Casimir bounds for Fe₄Cr as a cubane with a dangling site

Sites 1, 2, 3, 4 are Fe³⁺ (s = 5/2); site 5 is Cr³⁺ (s = 3/2). H = Σ J Sᵢ·Sⱼ over 7 bonds (model values, cm⁻¹):
J = 50 on 1–2, 1–3, 1–4, 2–3, 2–4, 3–4
J = −4 on 4–5
Bound E₀, the lowest of its 5184 energies, by splitting H into solvable pieces.

Bounds are rounded outwards (lower ones down, upper ones up). Gaps, the slack and its shares come from the printed numbers.

If H is a sum of pieces, E₀ is at least the sum of their lowest eigenvalues. S(A) sums the spins on the sites A, so S(A)² = Σ s(s+1) + 2Σ Sᵢ·Sⱼ. Two such spins of sizes a and b, coupled to c (written a ⊗ b → c), have S(A)·S(B) = [c(c+1) − a(a+1) − b(b+1)]/2. Images are under the 6 symmetries generated by (2 3) and (1 2).

Minimizing each bond, E₀ ≥ −6×50×(5/2)×(5/2 + 1) − 4×(3/2)×(5/2) = −2640. That would need S₁·S(2,3,4) = −3×8.75 = −26.25, below its minimum −21.25.

A star is a site with some of its neighbours. A linear program shares the couplings among stars:
  25 S₁·S(2,3,4) ≥ −25×(5/2)×(15/2 + 1) = −531.25; likewise S₂·S(1,3,4) and S₃·S(1,2,4)
  25 S₄·S(1,2,3) ≥ −25×(5/2)×(15/2 + 1) = −531.25
  −4 S₄·S₅ ≥ −4×(5/2)×(3/2) = −15
Pairs in several pieces get their full J: 2×25 = 50 on 1–2, 1–4 (and pairs equivalent by symmetry). So E₀ ≥ −3×531.25 − 531.25 − 15 = −2140. No weights do better: ⟨Sᵢ·Sⱼ⟩ = −85/12 on 1–2, 1–3, 1–4, 2–3, 2–4, 3–4; 3.75 on 4–5 obeys all such inequalities at this energy. But it makes S(1,2,3,4)² = 35 + 2×(−6×85/12) = −50, below its minimum 0.

Adding triangles and tetrahedra:
  25 S(1,2,3,4)² ≥ 0
  −4 S₄·S₅ ≥ −4×(5/2)×(3/2) = −15
Subtract the squares' s(s+1) terms, 100×8.75 = 875. So E₀ ≥ −15 − 875 = −890. Bicliques such as S(1,2)·S(3,4) gain nothing.

Any state's mean energy bounds E₀ from above. A collinear state with 2, 3 down frustrates 1–4, 2–3 and gives −4×312.5 − 15 + 2×312.5 = −640. In a coupled state Sᵢ acts as gᵢS(A) (projection theorem), with g = 1 at first. Joining A to B adds the energy K times the product S(A)·S(B), where K = Σ J gᵢgⱼ over the bonds between them:
  Align S(1,4) to 5: g = 1/2, inner bonds 50×6.25 = 312.5.
  Align S(2,3) to 5: g = 1/2, inner bonds 50×6.25 = 312.5.
  S(1,4) with S(2,3), 5 ⊗ 5 → 0: product (0 − 30 − 30)/2 = −30, K = 4×50×(1/2)×(1/2) = 50, energy −1500.
So E₀ ≤ 2×312.5 − 1500 = −875, with S = 3/2 carried by S₅.

method | certified E₀ | relative gap to −878.20
7 bonds | ≥ −2640.00 | 201%
+ 23 stars | ≥ −2140.00 | 144%
+ 5 triangles and tetrahedra | ≥ −890.00 | 1.3%
+ 3 bicliques | ≥ −890.00 | 1.3%
+ mixtures of S(A)², S(B)², S(A)·S(B) (<0.1 s) | ≥ −890.00 | 1.3%
SDP, ⟨O†O⟩ ≥ 0 for O linear in the spins (4 moments, <0.1 s) | ≥ −897.92 | 2.2%
SDP, O quadratic (20 moments, <0.1 s) | ≥ −879.05 | 0.097%
collinear | ≤ −640.00 | 27%
coupled | ≤ −875.00 | 0.36%
diagonalization (blocks ≤ 90, <0.1 s) | −878.21 to −878.20 | 0

Uncertified ⟨Sᵢ·Sⱼ⟩, averaged over images, in one of the degenerate ground states (coupled state in brackets): −2.92 (−2.92) on 1–2, −2.90 (−2.92) on 1–4, 1.50 (0.00) on 4–5. The last split's slack, −878.2 + 890 = 11.8, divides among its pieces by how far their means in that state (from unrounded correlations) exceed their minima:
piece | mean | minimum | share with images
−4 S₄·S₅ | −6.0 | −15 | 76%
25 S(1,2,3,4)² | 2.8 | 0 | 24%

Diagonalization finds S = 3/2 for the ground state. It puts other total spins, led by 1/2, above −837.81, so at least 40.39 cm⁻¹ higher.